Exactly solvable pieces for the spin-2 Heisenberg model on the triangular kagome lattice, J = (1, 1)

Spins 2 sit on the infinite triangular kagome lattice (a kagome lattice with a small triangle set into each triangle). Its 2D cell has nine sites (A1 to A3, B1 to B6), and B5(0,−1) is B5 shifted by (0,−1) cells. Each cell's 18 bonds form two symmetry classes:
class 1, J₁ = 1: A1–B1, A1–B3, A1–B5(0,−1), A1–B6(0,−1), A2–B1, A2–B2, A2–B4, A2–B5, A3–B2, A3–B3, A3–B4(−1,0), A3–B6(−1,0) (making a connected net)
class 2, J₂ = 1: B1–B2, B1–B3, B2–B3, B4–B5, B4–B6, B5–B6 (making triangles)
H = Σ J Sᵢ·Sⱼ counts each bond once, with ħ = 1. Bound the ground-state energy per site, e.

Decimal bounds are rounded outwards (lower ones down, upper ones up). Gaps and percentages come from the printed numbers.

Let cₖ be the mean of ⟨S·S⟩ over class k. The classes have 4/3 and 2/3 bonds per site, so e = (4/3)c₁ + (2/3)c₂. An operator inequality on a small piece, averaged over its symmetry copies, constrains c₁ and c₂ in any state. Minimizing e under such constraints gives a lower bound. A piece's sites are numbered as listed, and a sum of spins shares its letter with its quantum number.

Single bonds allow −6 ≤ c₁, c₂ ≤ 4, so e ≥ −12, with the optimum c = (−6, −6).

Stars.
(a) On the four-arm star {A1, B1, B3, B5(0,−1), B6(0,−1)}, K = S₂+S₃+S₄+S₅ and T = S₁+K give S₁·K = (1/2)T(T+1) − (1/2)K(K+1) − 3, with minimum −18 at (K, T) = (8, 6) (next −16 at (7, 5), then −14 at (6, 4)). Its four bonds of class 1 give 4c₁ ≥ −18, which the last optimum's −24 violates.
(b) The four-arm star {B1, A1, A2, B2, B3} has the levels of (a). Its bonds 1–2, 1–3 (class 1) and 1–4, 1–5 (class 2) give 2c₁ + 2c₂ ≥ −18, which the last optimum's −24 violates.
By (a) and (b), e = (1/6)(4c₁) + (1/3)(2c₁ + 2c₂) ≥ −3 − 6 = −9, now at c = (−9/2, −9/2).

Simplices.
(c) On the triangle {A2, B1, B2}, T = S₁+S₂+S₃ gives S₁·S₂ + S₁·S₃ + S₂·S₃ = (1/2)T(T+1) − 9, with minimum −9 at T = 0 (next −8 at 1, then −6 at 2). Its bonds 1–2, 1–3 (class 1) and 2–3 (class 2) give 2c₁ + c₂ ≥ −9, which the last optimum's −27/2 violates.
By (c), e = (2/3)(2c₁ + c₂) ≥ −6, now at c = (−3, −3).

Complete multipartite pieces gain nothing, as c = (−3, −3) still satisfies the one inequality kept for these pieces: 2c₁ + 2c₂ ≥ −20, from equal weights on the square {A1, B2, B1, B3} (opposite corners first).

Pieces with weighted inner bonds.
(d) On the bow tie {A1, B1, B3, B5(0,−1), B6(0,−1)}, K = S₂+S₃, L = S₄+S₅, M = K+L and T = S₁+M give 3S₁·M + 2S₄·S₅ + 2S₂·S₃ = (3/2)T(T+1) − (3/2)M(M+1) + L(L+1) + K(K+1) − 33, with minimum −42 at (K, L, M, T) = (2, 2, 4, 2), (2, 3, 5, 3) and (3, 3, 6, 4) (next −40), up to swapping like groups of sites. Its bonds 1–2, 1–3, 1–4, 1–5 (class 1) and 2–3, 4–5 (class 2), counted with their weights, give 12c₁ + 4c₂ ≥ −42, which the last optimum's −48 violates.
(e) The bow tie {B1, A1, B3, A2, B2} has the levels of (d). Its bonds 1–2, 1–4, 2–3, 4–5 (class 1) and 1–3, 1–5 (class 2), counted with their weights, give 10c₁ + 6c₂ ≥ −42, which the last optimum's −48 violates.
By (d) and (e), e = (1/24)(12c₁ + 4c₂) + (1/12)(10c₁ + 6c₂) ≥ −7/4 − 7/2 = −21/4, now at c = (−21/8, −21/8).

Trial states give upper bounds.
Point the spins in a plane, with A1 at 0°, A2 at 120°, A3 at 240°, B1 at 240°, B2 at 0°, B3 at 120°, B4 at 0°, B5 at 240°, B6 at 120° in every cell. Then c₁ = 4cos 120° and c₂ = 4cos 120°, so e ≤ −4.
Put B2, B3, B5 and B6 down and A1, A2, A3, B1 and B4 up in every cell. Then 8 of 12 and 4 of 6 bonds are antiparallel, so c = (−4/3, −4/3) and e ≤ −8/3 < −2.6666.
On each antiparallel bond, with i up and j down, now apply exp(−2iθ SˣᵢSʸⱼ), and write s = sin θ, u = cos θ. These gates commute, and a partner of spin S shortens a site's mean spin by u^(2S). Summing 2S over a site's partners gives m = 12 (A1, A3, B2, B3, B5, B6) and 8 (A2, B1, B4). With g = uᵐ⁻¹, a gated bond's ⟨S·S⟩ is multiplied by gᵢgⱼ + s(gᵢ + gⱼ), and any other's by u^(2S) for each partner that its ends don't share:
  c₁ = (2/3)u⁸ + (2/3)u¹² − (2/3)u¹⁸ − 2u²² − (2/3)su⁷ − (14/3)su¹¹
  c₂ = (4/3)u⁸ − (8/3)u¹⁸ − (8/3)su⁷ − (8/3)su¹¹
At s = 0.12, c ≈ (−1.64304, −1.68177) and e ≤ −3.3119.
Or isolate the two-arm star {B3, A1, A3}, the braced square {B4, B5, A2, B6} and the bond {B1, B2}, repeated in every cell. Rotation-averaged ground states make all other bonds vanish. On {B3, A1, A3}, K = S₂+S₃ and T = S₁+K give S₁·K = (1/2)T(T+1) − (1/2)K(K+1) − 3, with minimum −10 at (K, T) = (4, 2). On {B4, B5, A2, B6}, K = S₃+S₄ and T = S₁+S₂+K give S₁·S₂ + S₁·K + S₂·K = (1/2)T(T+1) − (1/2)K(K+1) − 6, with minimum −16 at (K, T) = (4, 0). So e ≤ (−10 − 16 − 6)/9 = −32/9 < −3.5555.

Each row keeps the pieces above it, except in the last column. Gaps run from the exact fractions above to the −4 of the coplanar state, relative to its magnitude.
pieces added | inequalities kept for these pieces (the strongest for each left side) | e ≥ | gap | e ≥ from these and single bonds
single bonds | 4 | −12.0000 | 200% | −12.0000
stars | 5 | −9.0000 | 125% | −9.0000
simplices | 2 | −6.0000 | 50% | −6.0000
complete multipartite pieces | 1 | −6.0000 | 50% | −10.6667
pieces with weighted inner bonds | 53 | −5.2500 | 31% | −5.2500
The last column also rests on:
  for complete multipartite pieces, e = (2/3)c₁ + (1/3)(2c₁ + 2c₂) ≥ −4 − 20/3 = −32/3
Of the inequalities kept in all rows together, 55 aren't printed above, as no bound in the table needs them.

So −5.2500 ≤ e ≤ −4.0000. The coplanar state, with c = (−2, −2), leaves slack 10 in (d) and 10 in (e). Multiplied by 1/24 and 1/12, that is 33% and 67% of the gap of 5/4. With e ≤ −4, single bonds and the lettered inequalities force −4.500 ≤ c₁ ≤ 0.000; c₂ ≤ 3.000.

Varying J₂ alone also uses:
  6c₁ + 11c₂ ≥ −45, from weights 5 (3–4) and 3 (1–3, 1–4, 2–3, 2–4) on the braced square {A1, B2, B1, B3}
  8c₁ + 2c₂ ≥ −28, from weights 2 (1–2, 1–3, 1–4, 1–5) and 1 (2–3, 4–5) on the bow tie {A1, B1, B3, B5(0,−1), B6(0,−1)}
The bound is then a broken line:
J₂ | optimal c | e ≥
0 to 1/2 | (−9/2, 4) | −6 + (8/3)J₂
1/2 to 2/3 | (−7/2, 0) | −14/3
2/3 to 6/5 | (−21/8, −21/8) | −7/2 − (7/4)J₂
6/5 to 2 | (−96/37, −99/37) | −128/37 − (66/37)J₂